Bounds from concavity in the ionic t–V model on the frustrated diamond chain at n = 1/2

Spinless fermions move on an infinite one-dimensional lattice with sites A, B and C in each cell. Each cell's bonds, with the far end's cell offset in brackets, are of two types:
  α (sides): A–B, A–C, B–A(1), C–A(1), with t = 1, V = 0.5
  β (short diagonals): B–C, with t = 0.8, V = 0.4
Coordination numbers are 4 for A, and 3 for B and C.

  H = Σ_bonds [−t T_ij + V q_i q_j] + Σ_sites ε q_i,

with T_ij = c†_i c_j + h.c. and q_i = n_i − ½. Here ε = −0.5 on A; ε = 0.5 on B and C. There are n = 1/2 fermions per site, or 3/2 per cell, and e is the ground-state energy per site. Let x = 0.8 be the hopping on the β bonds. What do energy bounds at other values of x prove about w = ⟨∂H/∂x⟩ per site, in any ground state at x = 0.8?

Bounds on e and w are rounded outwards (lower ones down, upper ones up). Gaps come from the printed numbers.

Here w = −(1/3)⟨T_ij on β bonds⟩, averaged over equivalent terms. The ground state at x = 0.8 is a trial state at any other x, so e(x) ≤ e(0.8) + (x − 0.8)w. A lower bound at a larger x therefore limits w from below, and one at a smaller x from above.

Lower bounds come from Anderson's argument. In a symmetry-averaged state equivalent terms have equal means, so one cell of H − μ Σ q_i has the same mean as any cluster operator h with the same total coefficient for each type of term. That mean is at least the lowest level of h over all particle numbers. The equivalent sites are B ~ C. The coefficients are optimized on the sites A0 B0 C0 A1 B1 C1, and then on A0 B0 C0 A1 B1 C1 A2 B2 C2 A3 B3 C3 A4, there with T_ij and q_i q_j allowed on further pairs, in 4 s a point. Sites are named by position, so B1 is site B of cell 1. Upper bounds are from matrix-product states of bond dimension up to 56. The gap between the two is given relative to the energy that the upper bound gains over uncorrelated sites, filled at random so as to minimize just the on-site terms.

At x = 0.8, with sites numbered from 1 as listed, the coefficients on six sites, at μ = 1.43, round to
  h = −1.46(T_12 + T_13)/2 − 1.23(T_24 + T_34)/2 − 1.31(T_45 + T_46)/2 − 0.6 T_23 − 0.2 T_56 + 0.46(q_1 q_2 + q_1 q_3)/2 + 0.72(q_2 q_4 + q_3 q_4)/2 + 0.82(q_4 q_5 + q_4 q_6)/2 + 0.44 q_2 q_3 − 0.04 q_5 q_6 − 0.54 q_1 − 1.39 q_4 − 1.28(q_2 + q_3)/2 − 0.58(q_5 + q_6)/2.
With 0, 1, 2, … fermions the lowest levels are about 2.49, −0.73, −2.449, −2.446, −2.447, −2.25, −1.30. The proved minimum gives e ≥ −2.4492/3 = −0.8164. A separate certificate, not shown, has less rounded coefficients, and its own minimum over all particle numbers gives −0.8150.

At x = 1.6, the coefficients on six sites, at μ = 1.02, round to
  h = −1.49(T_12 + T_13)/2 − 1.26(T_24 + T_34)/2 − 1.25(T_45 + T_46)/2 − 1.21 T_23 − 0.39 T_56 + 0.52(q_1 q_2 + q_1 q_3)/2 + 0.71(q_2 q_4 + q_3 q_4)/2 + 0.77(q_4 q_5 + q_4 q_6)/2 + 0.41 q_2 q_3 − 0.01 q_5 q_6 − 0.42 q_1 − 1.1 q_4 − 0.73(q_2 + q_3)/2 − 0.31(q_5 + q_6)/2.
The levels are about 1.88, −1.37, −3.035, −3.041, −2.74, −2.04, −0.68. The proved minimum gives e ≥ −3.0413/3 ≥ −1.0138.

The table's other lower bounds, including all those on 13 sites, come from separate certificates that are not shown. Unless stated otherwise, what follows uses the better lower bound in each row.
x | lower bound, 6 sites | lower bound, 13 sites | upper bound | uncorrelated sites | gap
0 | −0.7350 | −0.6860 | – | – | –
0.2 | −0.7306 | −0.6920 | – | – | –
0.4 | −0.7397 | −0.7092 | −0.6962 | −0.2417 | 2.9%
0.6 | −0.7683 | −0.7360 | – | – | –
0.8 | −0.8150 | −0.7731 | −0.7645 | −0.2417 | 1.6%
1.2 | −0.9132 | −0.8703 | – | – | –
1.6 | −1.0138 | −0.9708 | −0.9632 | −0.2417 | 1.1%
2.4 | −1.2220 | −1.1795 | – | – | –
3.2 | −1.4390 | −1.3979 | – | – | –

The chords from x = 0.8 are:
  to 0: w ≤ (−0.7645 + 0.6860)/0.8 ≤ −0.098
  to 0.2: w ≤ (−0.7645 + 0.6920)/0.6 ≤ −0.120
  to 0.4: w ≤ (−0.7645 + 0.7092)/0.4 ≤ −0.138
  to 0.6: w ≤ (−0.7645 + 0.7360)/0.2 ≤ −0.142
  to 1.2: w ≥ (−0.8703 + 0.7645)/0.4 ≥ −0.265
  to 1.6: w ≥ (−0.9708 + 0.7645)/0.8 ≥ −0.258
  to 2.4: w ≥ (−1.1795 + 0.7645)/1.6 ≥ −0.260
  to 3.2: w ≥ (−1.3979 + 0.7645)/2.4 ≥ −0.264
So −0.258 ≤ w ≤ −0.142, from x = 1.6 and 0.6. The trial state has −0.241 (uncertified). With six sites the range is −0.282 to −0.062. The short chord to 1.2 is not the best, and over so small a step the gap 0.0086 amounts to 0.022 in w.

At x = 0.4 the best chords go to 0.8 and 0: w ≥ (−0.7731 + 0.6962)/0.4 ≥ −0.193 and w ≤ (−0.6962 + 0.6860)/0.4 ≤ −0.025, against −0.106 in the trial state.
At x = 1.6 the best chords go to 2.4 and 0.8: w ≥ (−1.1795 + 0.9632)/0.8 ≥ −0.271 and w ≤ (−0.9632 + 0.7731)/0.8 ≤ −0.237, against −0.255 in the trial state.
Thus w falls by at least 0.044 from x = 0.4 to 1.6. Concavity also fills in the table: e(1) is at least the average of −0.7731 and −0.8703, so at least −0.8217, and at most −0.7645 + 0.2 × (−0.142) ≤ −0.7929.